Certifying the spin gap of a C₁₁H₁₁ anion with one square in the Hubbard model

The neutral parent is C₁₁H₁₁, with the SMILES [CH2]C(=CC=C)C1=CC(C=C)=C1. Its 11 carbons, numbered in that order, have one π orbital each, and the 11 bonds are 1–2–3–4–5, 6–7–8–9–10, 2–6, 6–11 and 8–11. The Hamiltonian is H = −t Σ hᵢⱼ + U Σ nᵢ↑nᵢ↓, where hᵢⱼ = Σσ (c†ᵢσ cⱼσ + h.c.) hops along a bond. Here t = 1 and U = 2, so energies are in units of t.

For 12 π electrons in this finite lattice model, E(S) is the lowest energy with total spin S. Which spin lies lowest, and by how much?

Bounds are rounded outwards (lower ones down, upper ones up). Gaps and ratios come from the rounded numbers.

The Hückel levels are ±2.3418, ±1.7689, ±1.2532, ±0.9035 and 0 (three times), so 12 free electrons leave an open shell, with four in the three orbitals at 0. That level is spanned by |1⟩ − |3⟩ + |5⟩, |1⟩ − |6⟩ + |8⟩ − |10⟩ and |7⟩ − |11⟩. The table has the first four of the six possible spins.

S | multiplets | free electrons | E(S) ≤ (Lanczos vector)
0 | 60,984 | −12.53 | −7.1256
1 | 98,010 | −12.53 | −7.1156
2 | 45,375 | −11.63 | −6.5638
3 | 8,470 | −9.47 | −5.1182

The trial states suggest Δ = E(1) − E(0) ≈ 0.0100, but a positive lower bound on Δ needs a lower bound on E(1) above −7.1256. We minimize ⟨H⟩ over moments for which ⟨A†B⟩ is a positive semidefinite matrix, and verify the dual solution in interval arithmetic. The sector enters as ⟨A†Z⟩ = 0 for Z = Σnᵢ − 12 and the total Sᶻ − S and S⁺, which annihilate a multiplet's top state. Moments are averaged over the symmetry (7↔11). Rung 0 draws A and B from 1, cᵢσ, nᵢ, nᵢ↑nᵢ↓, cᵢ↑cᵢ↓ and the spins Sᵢ, and each later rung adds a family, all together with adjoints, spin-rotated images and i ↔ j.

rung | added | moments | seconds | E(0) ≥ | E(1) ≥ | Δ ≥ | Δ ≤
0 | – | 341 and 625 | 0.7 | −10.5349 | −10.5349 | −3.4093 | 3.4193
1 | nᵢ↓cᵢ↑ on the 11 atoms | 478 and 899 | 0.9 | −7.9847 | −7.7665 | −0.6409 | 0.8691
2 | Sᶻᵢcⱼ↑ + S⁻ᵢcⱼ↓ on the 11 bonds | 919 and 1810 | 4.5 | −7.5446 | −7.4250 | −0.2994 | 0.4290
3 | Sᶻᵢcₖ↑ + S⁻ᵢcₖ↓ on the 12 pairs i, k two bonds apart | 1651 and 3420 | 20 | −7.3451 | −7.2910 | −0.1654 | 0.2295

No rung proves Δ > 0: the last leaves 0.1754 between the bounds on E(1), which is 18 times the expected gap. The differences of each rung's two lower bounds, 0.2182, 0.1196 and 0.0541 from rung 1 on, are only estimates. At rung 2, a rotation-invariant mixture with only ⟨S²⟩ ≥ 2 has 919 moments and gives E(1) ≥ −7.5452, a loss of 0.1202. Keeping Sᶻ = 1 but dropping the condition on S⁺ gives −7.4250, with no loss at these digits.

Some uncertified moments at rung 3, beside the symmetry-averaged trial states', are:

moment | S = 0, optimum | S = 0, trial | S = 1, optimum | S = 1, trial
⟨Sᶻ₁⟩ | 0.000 | 0.000 | 0.206 | 0.249
⟨Sᶻ₂⟩ | 0.000 | 0.000 | −0.014 | −0.034
⟨Sᶻ₃⟩ | 0.000 | 0.000 | 0.108 | 0.180
⟨Sᶻ₄⟩ | 0.000 | 0.000 | −0.019 | −0.054
⟨Sᶻ₅⟩ | 0.000 | 0.000 | 0.135 | 0.187
⟨Sᶻ₆⟩ | 0.000 | 0.000 | 0.019 | −0.025
⟨Sᶻ₇⟩ | 0.000 | 0.000 | 0.241 | 0.276
⟨Sᶻ₈⟩ | 0.000 | 0.000 | 0.019 | −0.039
⟨h₁₂⟩ | 1.212 | 1.148 | 1.189 | 1.194
⟨h₂₃⟩ | 1.020 | 1.047 | 1.012 | 0.992
⟨h₂₆⟩ | 0.888 | 0.928 | 0.902 | 0.924
⟨h₃₄⟩ | 1.150 | 1.090 | 1.147 | 1.113
⟨h₄₅⟩ | 1.393 | 1.459 | 1.382 | 1.426
⟨h₆₇⟩ | 0.923 | 0.910 | 0.917 | 0.912
⟨h₇₈⟩ | 0.892 | 0.902 | 0.889 | 0.908
⟨h₈₉⟩ | 1.023 | 0.970 | 1.027 | 0.971
electrons per orbital at −1.2532 | 1.947 | 1.938 | 1.946 | 1.935
electrons per orbital at −0.9035 | 1.930 | 1.908 | 1.929 | 1.919
electrons per orbital at 0.0000 | 1.284 | 1.307 | 1.266 | 1.302
electrons per orbital at 0.9035 | 0.141 | 0.134 | 0.189 | 0.137

For other values of U the first rungs give these lower bounds on Δ.

U | E(0) ≤ | E(1) ≤ | difference | rung 1 | rung 2
1 | −9.639 | −9.634 | 0.005 | −0.249 | −0.122
4 | −3.034 | −3.024 | 0.010 | −1.237 | −0.594
8 | 2.988 | 2.986 | −0.002 | −1.741 | −0.832
16 | 12.349 | 12.327 | −0.022 | −1.968 | −0.912